Building Bazley's bound for ¹Σ⁺, ³Σ⁺ and ³Π in BH₃⁶⁺ (line, R = 0.8 bohr)

Two electrons move in the continuum around fixed nuclei: H(1), B, H(2) and H(3) lie on a line in that order, with spacing R, where R = 0.8. In atomic units Ĥ = h₁ + h₂ + 1/r₁₂, with h = −∇²/2 − 1/r_H(1) − 5/r_B − 1/r_H(2) − 1/r_H(3). Energies omit the nuclear repulsion, 1/0.8 + 2·5/0.8 + 1/1.6 + 5/1.6 + 1/2.4 ≈ 17.917. The point group is C∞v, of whose rotations about the z axis only multiples of 45° are used to sort the states. In each of the sectors ¹Σ⁺ (totally symmetric), ³Σ⁺ and ³Π (transforming like x), the levels are E₀ ≤ E₁ ≤ …, with each multiplet counted once. Which configurations carry the lower bound on E₀?

Bounds are rounded outwards (lower ones down, upper ones up). Gaps and percentages come from the printed numbers.

The states of h below −1.56 are counted by the eigenvalues above 1 of its Birman–Schwinger kernel. Expanding that in 2024 Sturmians, with a bound on the rest, shows that eigenvalue number 31 is at most 0.945, so there are only 30: 10×σ + 6×π + 3×δ + φ. Gaussian orbitals |i⟩ approximate those, and 6×σ + 3×π + δ more, marked °, allow for correlation. Bounds on their residuals prove h ≥ Σ eᵢ|i⟩⟨i| − 1.56(1 − P), where P projects on all 44. These are the main ones used below, with their radius about the centre of charge, their mean inverse distance from each kind of centre (which shows where they sit) and their e:

orbital | √⟨r²⟩ | ⟨1/r_H(1)⟩ | ⟨1/r_B⟩ | ⟨1/r_H(2)⟩ | ⟨1/r_H(3)⟩ | e
1σ | 0.398 | 1.25 | 5.00 | 1.26 | 0.63 | −15.633
2σ | 0.894 | 1.03 | 1.38 | 1.87 | 0.97 | −6.687
3σ | 1.16 | 1.53 | 1.48 | 0.86 | 0.60 | −5.749
1π | 0.957 | 0.94 | 1.41 | 0.99 | 0.60 | −5.578
4σ | 1.5 | 0.70 | 0.90 | 0.99 | 1.29 | −3.939
2π | 1.6 | 0.71 | 0.77 | 0.83 | 0.70 | −3.348
5σ | 1.8 | 0.74 | 0.78 | 0.97 | 0.70 | −3.332
3π | 2.1 | 0.59 | 0.72 | 0.57 | 0.43 | −2.838
6σ | 2.3 | 0.75 | 0.73 | 0.46 | 0.36 | −2.790
9σ | 3.2 | 0.41 | 0.44 | 0.51 | 0.41 | −1.886
6π | 3.6 | 0.38 | 0.43 | 0.36 | 0.30 | −1.694
10σ | 3.8 | 0.44 | 0.43 | 0.31 | 0.25 | −1.654
7π° | 2.0 | 1.01 | 1.09 | 0.73 | 0.50 | −0.598
13σ° | 1.9 | 0.74 | 0.97 | 2.26 | 0.91 | −0.465
8π° | 1.6 | 0.82 | 1.31 | 1.26 | 0.65 | −0.321
14σ° | 1.9 | 1.07 | 1.49 | 1.07 | 0.55 | −0.146
9π° | 0.84 | 1.16 | 2.96 | 1.22 | 0.65 | 1.770
16σ° | 0.64 | 1.27 | 7.04 | 1.49 | 0.69 | 8.989

Without repulsion a configuration has its bare energy, the sum of its e. A state with an electron outside P is only known to lie above −15.633 − 1.56 = −17.193, a ceiling on every bound from these orbitals. Bazley's projection restores part of the repulsion: by Cauchy–Schwarz, 1/r₁₂ is at least the operator that is (Q r₁₂ Q)⁻¹ on a set Q of configurations and 0 elsewhere, so that replacement lowers every level. A bound is set either by an eigenvalue of the matrix inside Q or by something left outside. Q starts from the lowest configuration. Each later step adds the lowest one outside if that holds the bound down, and otherwise the one that gains most at that step. The first few give a certificate: with their bare energies D on a diagonal and a rounded matrix M ≥ Q r₁₂ Q, completing squares in D + M⁻¹ − x leaves as many negative ones as there are eigenvalues below x. That is done with the exact M⁻¹ and shown rounded, without terms under 0.0005, and rounding M and x can leave it a little below the table's row for the same configurations. The conclusions use each table's last row, and not these short certificates.

¹Σ⁺ has 16·17/2 (σ⊗σ) + 9·10/2 (π⊗π) + 4·5/2 (δ⊗δ) + 1·2/2 (φ⊗φ) = 192 configurations. From above, 128 correlated Gaussians give −28.2872, which leaves 2.9788 to recover from bare (1σ)².

added to Q | its bare energy | bound set by | E₀ ≥ | recovered
(1σ)² | −15.633 − 15.633 = −31.266 | Q's matrix | −28.979 | 76.8%
1σ 3σ | −15.633 − 5.749 = −21.382 | Q's matrix | −28.902 | 79.4%
1σ 16σ° | −15.633 + 8.989 = −6.644 | Q's matrix | −28.854 | 81.0%
1σ 6σ | −15.633 − 2.790 = −18.423 | Q's matrix | −28.832 | 81.7%
1σ 14σ° | −15.633 − 0.146 = −15.779 | Q's matrix | −28.808 | 82.5%
1σ 10σ | −15.633 − 1.654 = −17.287 | Q's matrix | −28.782 | 83.4%
1σ 13σ° | −15.633 − 0.465 = −16.098 | Q's matrix | −28.758 | 84.2%
all 192 |  | Q's matrix | −28.517 | 92.3%

For the first three, with x = −28.858:

rows of M | rows of M⁻¹, to four decimals | diagonal of D + M⁻¹ − x
0.438  −0.130  −0.063 | 2.4249  0.3233  0.3189 | 0.0169
−0.130  1.047  −0.073 | 0.3233  1.0071  0.1698 | 8.4831
−0.063  −0.073  0.553 | 0.3189  0.1698  1.8671 | 24.0811

The quadratic form is about 24.081(v₃ + 0.013v₁ + 0.007v₂)² + 8.482(v₂ + 0.038v₁)² + 0.0006v₁². Outside Q nothing is below 1σ 2σ at −22.320, so E₀ ≥ −28.858, against the table's −28.854.

³Σ⁺ has 16·15/2 (σ⊗σ) + 9·8/2 (π⊗π) + 4·3/2 (δ⊗δ) = 162 configurations. From above, 256 correlated Gaussians give −21.1590, which leaves 1.1610 to recover from bare 1σ 2σ.

added to Q | its bare energy | bound set by | E₀ ≥ | recovered
1σ 2σ | −15.633 − 6.687 = −22.320 | 1σ 3σ | −21.382 | 80.8%
1σ 3σ | −15.633 − 5.749 = −21.382 | Q's matrix | −21.300 | 87.9%
1σ 5σ | −15.633 − 3.332 = −18.965 | Q's matrix | −21.279 | 89.7%
1σ 4σ | −15.633 − 3.939 = −19.572 | Q's matrix | −21.264 | 91.0%
2σ 3σ | −6.687 − 5.749 = −12.436 | Q's matrix | −21.252 | 92.0%
1σ 9σ | −15.633 − 1.886 = −17.519 | Q's matrix | −21.248 | 92.3%
1σ 13σ° | −15.633 − 0.465 = −16.098 | Q's matrix | −21.243 | 92.8%
all 162 |  | Q's matrix | −21.176 | 98.5%

For the first three, with x = −21.281:

rows of M | rows of M⁻¹, to four decimals | diagonal of D + M⁻¹ − x
0.981  −0.069  −0.206 | 1.0492  0.0562  0.1231 | 0.0102
−0.069  1.076  0.097 | 0.0562  0.9371  −0.0463 | 0.8361
−0.206  0.097  1.712 | 0.1231  −0.0463  0.6015 | 2.9175

The quadratic form is about 2.918(v₃ + 0.042v₁ − 0.016v₂)² + 0.835(v₂ + 0.070v₁)² + 0.0009v₁². Outside Q nothing is below 1σ 4σ at −19.572, so E₀ ≥ −21.281, against the table's −21.279.

³Π has 16·9 (σ⊗π) + 9·4 (π⊗δ) + 4·1 (δ⊗φ) = 184 configurations. From above, 256 correlated Gaussians give −20.0149, which leaves 1.1961 to recover from bare 1σ 1π.

added to Q | its bare energy | bound set by | E₀ ≥ | recovered
1σ 1π | −15.633 − 5.578 = −21.211 | Q's matrix | −20.168 | 87.2%
1σ 3π | −15.633 − 2.838 = −18.471 | Q's matrix | −20.136 | 89.9%
1σ 7π° | −15.633 − 0.598 = −16.231 | Q's matrix | −20.128 | 90.5%
1σ 6π | −15.633 − 1.694 = −17.327 | Q's matrix | −20.114 | 91.7%
1σ 9π° | −15.633 + 1.770 = −13.863 | Q's matrix | −20.103 | 92.6%
3σ 1π | −5.749 − 5.578 = −11.327 | Q's matrix | −20.094 | 93.4%
1σ 8π° | −15.633 − 0.321 = −15.954 | Q's matrix | −20.090 | 93.7%
all 184 |  | Q's matrix | −20.034 | 98.4%

For the first three, with x = −20.129:

rows of M | rows of M⁻¹, to four decimals | diagonal of D + M⁻¹ − x
0.959  −0.268  −0.093 | 1.0961  0.1608  0.0868 | 0.0141
−0.268  1.944  −0.216 | 0.1608  0.5459  0.0844 | 2.2039
−0.093  −0.216  1.574 | 0.0868  0.0844  0.6520 | 4.5500

The quadratic form is about 4.550(v₃ + 0.019v₁ + 0.019v₂)² + 2.202(v₂ + 0.072v₁)² + 0.0009v₁². Outside Q nothing is below 1σ 2π at −18.981, so E₀ ≥ −20.129, against the table's −20.128.

Taking out of the full Q every configuration with an orbital of one symmetry lowers the bounds by:

orbitals | ¹Σ⁺ | ³Σ⁺ | ³Π
σ | 2.749 (to bare (1σ)²) | 1.144 (to bare 1σ 2σ) | 1.177 (to bare 1σ 1π)
π | 0.080 | 0.011 | 1.177 (to bare 1σ 1π)
δ | 0.002 | under 0.001 | 0.013
φ | under 0.001 | unused | under 0.001

The full bounds took 48 s. In the vector that attains each (uncertified), the slack comes from the projected repulsion and from replacing h by e. Those two parts reach from the unrounded bound up to that vector's own true energy, and so need not add up to the gap to the Gaussians' upper bound. That gap is also given relative to the ionization energy (the ion's ground energy, from a separate trial function, less this level's upper bound: −15.628 + 28.287 = 12.659 for ¹Σ⁺, −15.628 + 21.159 = 5.531 for ³Σ⁺, −15.628 + 20.014 = 4.386 for ³Π).

sector | leading weights | true − projected repulsion | ⟨h₁ + h₂⟩ − bare | gap
¹Σ⁺ | (1σ)² 0.993, 1σ 3σ 0.0038 | 2.8896 − 2.6585 = 0.2311 | 0.0153 | 0.2298 (1.8%)
³Σ⁺ | 1σ 2σ 0.980, 1σ 3σ 0.0086, 1σ 4σ 0.0050 | 1.1055 − 1.0955 = 0.0100 | 0.0089 | 0.0170 (0.31%)
³Π | 1σ 1π 0.984, 1σ 3π 0.010, 1σ 2π 0.0017 | 1.1365 − 1.1240 = 0.0125 | 0.0093 | 0.0191 (0.44%)